Moment hierarchy for the spin-2 Heisenberg model on a modulated square lattice, J = (1, −0.3, 0.5)

Spins 2 sit on an infinite square lattice with a periodic pattern of couplings. Its 2D cell has eight sites (A1 to A4, B, C1, C2, D), and B(−1,0) is B shifted by (−1,0) cells. Each cell's 16 bonds form three symmetry classes:
class 1, J₁ = 1: A1–B, A2–B, A3–B, A4–B(−1,0) (making four-arm stars)
class 2, J₂ = −0.3: A1–C1, A1–C2(0,1), A2–C1, A2–C2, A3–C1(1,0), A3–C2, A4–C1, A4–C2(−1,1) (making a connected net)
class 3, J₃ = 0.5: A1–D, A2–D(0,−1), A3–D(1,−1), A4–D (making four-arm stars)
H = Σ J Sᵢ·Sⱼ counts each bond once, with ħ = 1. Bound the ground-state energy per site, e.

Bounds and proved ranges are rounded outwards (lower ends down, upper ends up), and a tiny safety margin can shift even round values. Gaps and percentages come from the printed numbers.

Let c₁, c₂, c₃ be the means of ⟨S·S⟩ over each class. Then e = 0.5 c₁ − 0.3 c₂ + 0.25 c₃. Squares give a first bound. Their four-spin terms cancel by S×S = iS, and an unbonded pair is given its extreme S·S.
Let S be B's spin, and L₁ the sum over A1, A2, A3, A4(1,0). For U = −9S − 2L₁ + iS×L₁ and V = 18 + S·L₁,
  0 ≤ U†·U + V² = 810 + 85S·L₁ + 10L₁².
On average S·L₁ = 4c₁ and L₁² ≤ 72, so 340c₁ ≥ −1530.
Let S be D's spin, and L₃ the sum over A1, A2(0,1), A3(−1,1), A4. For U = −9S − 2L₃ + iS×L₃ and V = 18 + S·L₃,
  0 ≤ U†·U + V² = 810 + 85S·L₃ + 10L₃².
On average S·L₃ = 4c₃ and L₃² ≤ 72, so 340c₃ ≥ −1530.
Multiplying by 0.001471 and 7353/10000000 and adding gives e ≥ −3.37564 + R, with the remainder R = −0.00014 c₁ − 0.3 c₂ − 0.000002 c₃. Since c₁ ≤ 4, c₂ ≤ 4 and c₃ ≤ 4, R ≥ −1.20057. So e ≥ −4.5763.

Any state bounds e from above. These repeat a unit along the given cell vectors, perhaps with commuting or disjoint gates on top, so that interval arithmetic can evaluate them on the infinite lattice.
optimized unit | repeated by | e ≤
eight unentangled spins | (1,0) (0,1) | −4.2 + 10⁻⁶
eight spins with 16 commuting gates exp(−iθSᶻSᶻ), one a bond, in local axes | (1,0) (0,1) | −4.4338
one 6-site and two 1-site clusters | (1,0) (0,1) | −4.4093
two 6-site and four 1-site clusters joined by six 2-site gates | (1,0) (0,2) | −4.4291

The matrix ⟨P†Q⟩ over any list of operators is positive semidefinite in every state. A ground state averaged over symmetries keeps its energy, so entries can be equated under translations and 8 point operations, and many vanish or coincide by spin symmetries and time reversal. Optimizing over the remaining entries, or moments, is a semidefinite program, whose dual certificate is verified in interval arithmetic. Lists are centred on A1, B, C1 and D, with 1 included, and reach is the sum of an operator's sites' distances from the centre, in bonds. For example, with A1, B, C1 as sites 0 to 2, the matrix's real part, summed over components, includes
P \ Q | S₀ | S₁ | S₂ | iS₀×S₁ | iS₀×S₂
S₀ | 6 | c₁ | c₂ | −c₁ | −c₂
S₁ | c₁ | 6 | ⟨S₁·S₂⟩ | c₁ | 0
S₂ | c₂ | ⟨S₁·S₂⟩ | 6 | 0 | c₂
iS₀×S₁ | −c₁ | c₁ | 0 | 36 − c₁ − ⟨(S₀·S₁)²⟩ | 6⟨S₁·S₂⟩ − Re⟨(S₀·S₁)(S₀·S₂)⟩
iS₀×S₂ | −c₂ | 0 | c₂ | 6⟨S₁·S₂⟩ − Re⟨(S₀·S₁)(S₀·S₂)⟩ | 36 − c₂ − ⟨(S₀·S₂)²⟩

rung | operators added (how many at each centre) | moments | e ≥ | relative gap to −4.4338 | uncertified c₁, c₂, c₃ | seconds
1 | Sᵢ to reach 1 (5+5+5+5) | 12 | −6.3001 | 42% | −6.00, 6.00, −6.00 | <0.1
2 | Sᵢ to reach 3 (25+25+25+25) | 63 | −6.3001 | 42% | −6.00, 6.00, −6.00 | <0.1
3 | Sᵢ·Sⱼ on bonds to reach 5 (36+36+36+36) | 209 | −6.3001 | 42% | −6.00, 6.00, −6.00 | 0.1
4 | Sᵢ×Sⱼ on bonds to reach 5 (36+36+36+36) | 471 | −4.5122 | 1.8% | −4.49, 3.89, −4.40 | 0.6
5 | rank-2 SᵢSⱼ on bonds to reach 5 (36+36+36+36) | 471 | −4.5122 | 1.8% | −4.49, 3.89, −4.40 | 0.6
6 | products of spins two steps apart to reach 2 (42+42+42+42) | 1197 | −4.4855 | 1.2% | −4.45, 3.90, −4.36 | 2
7 | three-spin products to reach 2 (24+24+24+24) | 1319 | −4.4811 | 1.1% | −4.45, 3.90, −4.35 | 3
8 | Sᵢ to reach 4 (41+41+41+41); Sᵢ×Sⱼ on bonds to reach 7 (64+64+64+64); products of spins two steps apart to reach 4 (138+138+138+138); three-spin products to reach 3 (72+72+72+72) | 4240 | −4.4767 | 0.97% | −4.44, 3.90, −4.34 | 39
Rank 2 is the symmetric traceless part of the tensor product, and pairs two steps apart get all three products. Three-spin products live on connected triples, as Sᵢ(Sⱼ·Sₖ) and Sᵢ·(Sⱼ×Sₖ). The levels of a bond require −c₂ ≥ −4, but rungs 1, 2 and 3 have −6.00, −6.00 and −6.00. Rung 4 has −3.89. Here and below, a list inherits the bound of any list that it contains, where that is higher than its own solve gave.

Starting from rung 7's −4.4811, each group of operators is either dropped or extended by one shell, and the extensions' gains were used to choose rung 8:
operators | e ≥ if dropped | next reach (how many) | moments | e ≥ if extended
Sᵢ | −4.4997 | 4 (41+41+41+41) | 1658 | −4.4802
Sᵢ·Sⱼ on bonds | −4.4866 | 7 (64+64+64+64) | 1584 | −4.4811
Sᵢ×Sⱼ on bonds | −4.5354 | 7 (64+64+64+64) | 1845 | −4.4800
rank-2 SᵢSⱼ on bonds | −4.4811 | 7 (64+64+64+64) | 2110 | −4.4811
products of spins two steps apart | −4.4862 | 4 (138+138+138+138) | 2466 | −4.4792
three-spin products | −4.4855 | 3 (72+72+72+72) | 2106 | −4.4793
Dropping Sᵢ×Sⱼ on bonds costs most, 0.0543 or 115% of that rung's gap.

Rung 8 raises the −4.5763 worked out above to −4.4767, with a separate certificate that isn't printed. So −4.4767 ≤ e ≤ −4.4338, which is 0.2338 to 0.2767 below the unentangled state's −4.2. Quantum Monte Carlo on 800 sites at temperature 1/20 gives an uncertified −4.4745 ± 0.0013, 5.1% of the way from the lower bound to the upper. Minimizing and maximizing a mean under rung 7 and e ≤ −4.4338 bounds it too.
symmetry-averaged mean | rung 8, uncertified | best trial state | proved range
c₁ | −4.442 | −4.373 | −4.500 to −4.282
c₂ | 3.901 | 3.912 | 3.687 to 3.983
c₃ | −4.342 | −4.294 | −4.476 to −4.062
S·S on A1–A2 (2 steps) | 3.924 | not run | ≥ 3.617
S·S on A1–A4 (2 steps) | 3.841 | not run | 3.426 to 3.982
S·S on A1–C2 (3 steps) | 3.885 | not run | 3.475 to 3.992
S·S on A1–B(−1,0) (3 steps) | −3.575 | not run | not run
S·S on A1–A1(1,0) (4 steps) | 3.760 | not run | not run

At other values of J₂, rung 7 and a state with commuting gates, its repeating unit and angles chosen afresh for each row, give these bounds, beside the rung's uncertified means:
J₂ | e ≥ | e ≤ | relative gap | c₁ | c₂ | c₃ | S·S on A1–A2
−0.9 | −6.8411 | −6.7908 | 0.74% | −4.41 | 3.95 | −4.31 | 3.96
−0.7 | −6.0515 | −6.0032 | 0.80% | −4.42 | 3.94 | −4.32 | 3.95
−0.5 | −5.2643 | −5.2174 | 0.90% | −4.43 | 3.93 | −4.34 | 3.94
−0.1 | −3.7063 | −3.6529 | 1.5% | −4.46 | 3.84 | −4.38 | 3.91
0.1 | −3.7400 | −3.6624 | 2.1% | −4.45 | −4.21 | −4.37 | 3.90
0.5 | −5.4603 | −5.3308 | 2.4% | −4.42 | −4.34 | −4.32 | 3.87